Testing a trial state with one node for a quadratic-plus-quartic potential in three dimensions

(a) A particle in three dimensions has H = −∇² + V with V = r⁴/2 − 2r² (ħ²/2m = 1). E₀ < E₁ < … are its levels among radial states. Here ∇²ψ = ψ″ + 2ψ′/r, with weight r². The state ψ = (r − 4/3)φ with φ = e^(−3r/2) has as many nodes as the eigenfunction of E₁, and mean energy C. Prove or refute the claim E₁ ≤ C.
(b) E₀ < E₁ < … are its levels with angular momentum ℓ = 1. Writing ψ = rYf(r), with Y a spherical harmonic, makes f a radial function in 5 dimensions, with ∇²f = f″ + 4f′/r and weight r⁴. The state f = (r − 8/5)φ with φ = e^(−2r) has as many nodes as the eigenfunction of E₁, and mean energy C. The rest is as in (a).
(c) E₀ < E₁ < … are its levels with angular momentum ℓ = 3. Writing ψ = r³Yf(r), with Y a spherical harmonic, makes f a radial function in 9 dimensions, with ∇²f = f″ + 8f′/r and weight r⁸. The state f = (r − 9/5)φ with φ = e^(−3r) has as many nodes as the eigenfunction of E₁, and mean energy C. The rest is as in (a).

Bounds are rounded outwards (lower ones down, upper ones up), and C is rounded towards E₁. Gaps and percentages come from the rounded numbers as printed.

(a) The variational principle covers the trial state only if it is orthogonal to the exact lowest state. Here ψ′/φ = 3 − 3r/2. Averaging over the normalized φ², ⟨rⁿ⁺¹⟩/⟨rⁿ⟩ = (n + 3)/3, so ⟨r⟩ = 1, ⟨r²⟩ = 4/3, ⟨r³⟩ = 20/9, ⟨r⁴⟩ = 40/9, ⟨r⁵⟩ = 280/27 and ⟨r⁶⟩ = 2240/81. Then
  norm = ⟨r² − 8r/3 + 16/9⟩ = 4/3 − 8/3 + 16/9 = 4/9
  kinetic = ⟨9r²/4 − 9r + 9⟩ = 3 − 9 + 9 = 3
  potential = ⟨r⁶/2 − 4r⁵/3 − 10r⁴/9 + 16r³/3 − 32r²/9⟩ = 1120/81 − 1120/81 − 400/81 + 320/27 − 128/27 = 176/81
so C = (3 + 176/81)/(4/9) = 419/36 > 11.63.

The harmonic potential V₀ = r² has levels eₙ = 4n + 3. Since
  V − V₀ + 9/2 = r⁴/2 − 3r² + 9/2 = (1/2)(r² − 3)² ≥ 0
min–max gives E₁ ≥ 7 − 9/2 = 5/2.

A second Ritz value is always an upper bound. Take φ = e^(−2r²/3) and the orthogonal χ = (r² − 9/8)φ. Matrix elements are taken as (g, Hh) = ∫(g′h′ + Vgh). Averaging over the normalized φ², ⟨rⁿ⁺²⟩/⟨rⁿ⟩ = 3(n + 3)/8, so ⟨r²⟩ = 9/8, ⟨r⁴⟩ = 135/64, ⟨r⁶⟩ = 2835/512 and ⟨r⁸⟩ = 76545/4096. Then
  (φ, Hφ) = ⟨r⁴/2 − 2r²/9⟩ = 135/128 − 1/4 = 103/128
  (φ, Hχ) = ⟨r⁶/2 − 113r⁴/144 − 29r²/12⟩ = 2835/1024 − 1695/1024 − 87/32 = −411/256
  (χ, Hχ) = ⟨r⁸/2 − 97r⁶/72 − 1613r⁴/384 + 311r²/32⟩ = 76545/8192 − 30555/4096 − 72585/8192 + 2799/256 = 16209/4096
  ‖χ‖² = ⟨r⁴ − 9r²/4 + 81/64⟩ = 135/64 − 81/32 + 81/64 = 27/32
The Ritz values solve (E − 103/128)(E − 1801/384) = 18769/6144, so E₀ ≤ 1055/384 − √((373/192)² + 18769/6144) < 0.14 and E₁ ≤ 1055/384 + √((373/192)² + 18769/6144) < 5.37. That is less than C, so the claim is true here.

So 2.50 ≤ E₁ ≤ 5.37, a gap of 59% of the spacing E₁ − E₀ (4.83). Numerically (uncertified) E₁ ≈ 4.920. On the same scale the lower bound misses it by 50%, and the upper by 9.3%.

(b) Here f′/φ = 21/5 − 2r. Averaging over the normalized φ², ⟨rⁿ⁺¹⟩/⟨rⁿ⟩ = (n + 5)/4, so ⟨r⟩ = 5/4, ⟨r²⟩ = 15/8, ⟨r³⟩ = 105/32, ⟨r⁴⟩ = 105/16, ⟨r⁵⟩ = 945/64 and ⟨r⁶⟩ = 4725/128. Then
  norm = ⟨r² − 16r/5 + 64/25⟩ = 15/8 − 4 + 64/25 = 87/200
  kinetic = ⟨4r² − 84r/5 + 441/25⟩ = 15/2 − 21 + 441/25 = 207/50
  potential = ⟨r⁶/2 − 8r⁵/5 − 18r⁴/25 + 32r³/5 − 128r²/25⟩ = 4725/256 − 189/8 − 189/40 + 21 − 48/5 = 1929/1280
so C = (207/50 + 1929/1280)/(87/200) = 12047/928 > 12.98.

Let ξ = P exp(−∫W dr) have one node. States that vanish at ξ's node form a subspace of codimension one, on which Barta's argument works on each side, so E₁ ≥ inf U with U = Hξ/ξ = V + div W − W² + (2WP′ − ∇²P)/P and div W = W′ + 4W/r. W is chosen to cancel the pole, and primes mean d/dr. Take P = r² − 2 and W = 5r/4. Then
  2WP′ − ∇²P = 5r² − 10 = 5(r² − 2)
  V + div W − W² = r⁴/2 − 57r²/16 + 25/4
  U = r⁴/2 − 57r²/16 + 45/4
  U − 39/8 = r⁴/2 − 57r²/16 + 51/8 = (1/2)(r² − 57/16)² + 15/512 ≥ 0
so E₁ ≥ 39/8 > 4.87.

Take φ = √r·e^(−3r²/4) and the orthogonal χ = (r² − 2)φ. Averaging over the normalized φ², ⟨rⁿ⁺²⟩/⟨rⁿ⟩ = (n + 6)/3, so ⟨1/r²⟩ = 3/4, ⟨r²⟩ = 2, ⟨r⁴⟩ = 16/3, ⟨r⁶⟩ = 160/9 and ⟨r⁸⟩ = 640/9. Then
  (φ, Hφ) = ⟨r⁴/2 + r²/4 − 3/2 + 1/(4r²)⟩ = 8/3 + 1/2 − 3/2 + 3/16 = 89/48
  (φ, Hχ) = ⟨r⁶/2 − 3r⁴/4 − 5r² + 17/4 − 1/(2r²)⟩ = 80/9 − 4 − 10 + 17/4 − 3/8 = −89/72
  (χ, Hχ) = ⟨r⁸/2 − 7r⁶/4 − 13r⁴/2 + 101r²/4 − 11 + 1/r²⟩ = 320/9 − 280/9 − 104/3 + 101/2 − 11 + 3/4 = 361/36
  ‖χ‖² = ⟨r⁴ − 4r² + 4⟩ = 16/3 − 8 + 4 = 4/3
The Ritz values solve (E − 89/48)(E − 361/48) = 7921/6912, so E₀ ≤ 75/16 − √((17/6)² + 7921/6912) < 1.66 and E₁ ≤ 75/16 + √((17/6)² + 7921/6912) < 7.72. That is less than C, so the claim is true here.

So 4.87 ≤ E₁ ≤ 7.72, a gap of 48% of the spacing E₁ − E₀ (5.92). Numerically (uncertified) E₁ ≈ 7.522. On the same scale the lower bound misses it by 45%, and the upper by 3.3%.

(c) Here f′/φ = 32/5 − 3r. Averaging over the normalized φ², ⟨rⁿ⁺¹⟩/⟨rⁿ⟩ = (n + 9)/6, so ⟨r⟩ = 3/2, ⟨r²⟩ = 5/2, ⟨r³⟩ = 55/12, ⟨r⁴⟩ = 55/6, ⟨r⁵⟩ = 715/36 and ⟨r⁶⟩ = 5005/108. Then
  norm = ⟨r² − 18r/5 + 81/25⟩ = 5/2 − 27/5 + 81/25 = 17/50
  kinetic = ⟨9r² − 192r/5 + 1024/25⟩ = 45/2 − 288/5 + 1024/25 = 293/50
  potential = ⟨r⁶/2 − 9r⁵/5 − 19r⁴/50 + 36r³/5 − 162r²/25⟩ = 5005/216 − 143/4 − 209/60 + 33 − 81/5 = 797/1080
so C = (293/50 + 797/1080)/(17/50) = 35629/1836 > 19.40.

The harmonic potential V₀ = 9r²/4 has levels eₙ = (3/2)(4n + 9). Since
  V − V₀ + 289/32 = r⁴/2 − 17r²/4 + 289/32 = (1/2)(r² − 17/4)² ≥ 0
min–max gives E₁ ≥ 39/2 − 289/32 = 335/32.

Take φ = r^(3/2) e^(−r²) and the orthogonal χ = (r² − 3)φ. Averaging over the normalized φ², ⟨rⁿ⁺²⟩/⟨rⁿ⟩ = (n + 12)/4, so ⟨1/r²⟩ = 2/5, ⟨r²⟩ = 3, ⟨r⁴⟩ = 21/2, ⟨r⁶⟩ = 42 and ⟨r⁸⟩ = 189. Then
  (φ, Hφ) = ⟨r⁴/2 + 2r² − 6 + 9/(4r²)⟩ = 21/4 + 6 − 6 + 9/10 = 123/20
  (φ, Hχ) = ⟨r⁶/2 + r⁴/2 − 16r² + 93/4 − 27/(4r²)⟩ = 21 + 21/4 − 48 + 93/4 − 27/10 = −6/5
  (χ, Hχ) = ⟨r⁸/2 − r⁶ − 43r⁴/2 + 361r²/4 − 171/2 + 81/(4r²)⟩ = 189/2 − 42 − 903/4 + 1083/4 − 171/2 + 81/10 = 201/10
  ‖χ‖² = ⟨r⁴ − 6r² + 9⟩ = 21/2 − 18 + 9 = 3/2
The Ritz values solve (E − 123/20)(E − 67/5) = 24/25, so E₀ ≤ 391/40 − √((29/8)² + 24/25) < 6.02 and E₁ ≤ 391/40 + √((29/8)² + 24/25) < 13.54. That is less than C, so the claim is true here.

So 10.46 ≤ E₁ ≤ 13.54, a gap of 42% of the spacing E₁ − E₀ (7.42). Numerically (uncertified) E₁ ≈ 13.412. On the same scale the lower bound misses it by 40%, and the upper by 1.7%.